Antiferromagnetic spin-1 bosons on the dimerized chain at filling 1

Each site of the infinite dimerized chain (odd and even bonds alternate) holds any number of spin-1 bosons, with Cartesian components a, b, c, total number n and total spin S. A site has 1 odd bond and 1 even bond.
H = −Σ_odd K_ij − ½ Σ_even K_ij + Σ u_i, with K_ij = a_i†a_j + b_i†b_j + c_i†c_j + h.c. and u = 5n(n − 1) + (5/2)(S² − 2n).
Bound e, the lowest energy per site at mean density ⟨n⟩ = 1.

Bounds and percentage ranges are rounded outwards (lower ends down, upper ends up). Gaps and other percentages come from the printed numbers.

Anderson's bound writes H as a sum of overlapping cluster Hamiltonians h, each at least its lowest level. Single bonds need no chemical potential here. Each h conserves N = Σ n, so small N can be diagonalized (levels at or near the minimum are rounded down, to certified floors). For the tail of large N, h is bounded by a sum of one-site floors, since ±K_ij ≤ n_i + n_j, and S² ≥ 0 gives u ≥ −10n + 5n².
An odd bond has h = −K₁₂ + (2/3)(u₁ + u₂). For N = 0…4 the lowest levels are 0, −1, −2.0001, −1.023, −0.497. For whole n the floor is (10/3)n² − (23/3)n ≥ 9n − 20 on each end, so h ≥ 9N − 40, which is at least 5 from N = 5 on.
An even bond has 1/2 times the h of an odd bond.
So e ≥ 1/2 × (−2.0001) + 1/2 × (−1.0001) ≥ −1.501.

Trial states bound e from above. The best Gutzwiller product of one-site states that was found has probabilities P(0), P(1), … ≈ 0.247, 0.507, 0.245, 0.001, <0.001, … with a condensate amplitude of 0.71. From its unrounded amplitudes, on-site energy 0.069 and hopping −0.752 give e ≤ −0.683. Products of clusters of 2 sites, holding all the odd bonds, give −0.999. Matrix-product states of bond dimension 2, 4 and 8 give −0.754, −0.961 and −1.062.

In the table, a cluster's bonds first have equal weights within a class, each with its share of its ends. Then each u, n and bond gets its own weight. The chemical potential is optimized for every entry. Sectors up to the listed N are certified one by one, on symmetric states, which hold the lowest level by Perron–Frobenius. A star is all the bonds at one site. Gaps from the reweighted bounds to −1.062 are relative to T = 1.09, the size of the hopping energy in the matrix-product state.
clusters | sites | N ≤ | states in the largest sector | e ≥ (equal) | e ≥ (reweighted) | gap | seconds
bonds | 2, 2 | 11 | 2184 | −1.501 | −1.501 | 40% | 0.8
stars | 3 | 8 | 12870 | −1.132 | −1.130 | 6.2% | 1
4 consecutive sites | 4, 4 | 10 | 176484 | −1.159 | −1.117 | 5.0% | 99

Once averaged over the lattice's symmetries, a state has the same ⟨n⟩, ⟨u⟩ and ⟨K⟩ throughout each class, and reweighting exploits that. The optimum of the equally weighted 4 consecutive sites has these uncertified averages (leaving out a cluster whose bonds' best weights are nearly 0, where any missing share lies):
part | averages | its best share of the class's u or K
α: 2 sites of degree 1 | ⟨n⟩ = 1.00, ⟨u⟩ = 0.044 | 0.22
β: 2 sites of degree 2 | ⟨n⟩ = 1.00, ⟨u⟩ = 0.060 | 0.77
2 even bonds α–β | ⟨K⟩ = 1.49 | 0.99
1 odd bond β–β | ⟨K⟩ = 1.48 | 0.99
After reweighting, ⟨u⟩ = 0.037 on sites, ⟨K⟩ = 0.92 on even bonds and ⟨K⟩ = 1.85 on odd bonds. Leaving the weights of n, of u or of the bonds unoptimized gives −1.118, −1.120 or −1.155. With all weights free, also making equivalent sites agree on every P(n) up to n = 4 adds nothing visible. Thus −1.117 ≤ e ≤ −1.062, and the Gutzwiller bound is too high by 34% to 40% of T.

With the hopping scaled by s, using reweighted stars:
s | e ≥ | Gutzwiller e ≤
1/4 | −0.276 | −0.158
1/2 | −0.556 | −0.325
3/4 | −0.841 | −0.499
5/4 | −1.424 | −0.876
3/2 | −1.722 | −1.078
2 | −2.331 | −1.510
As e is concave in s, the true hopping energy at s = 1 is at least (−2.331 + 1.062)/1 = −1.269 and at most (−1.062 + 0.276)/0.75 = −1.048.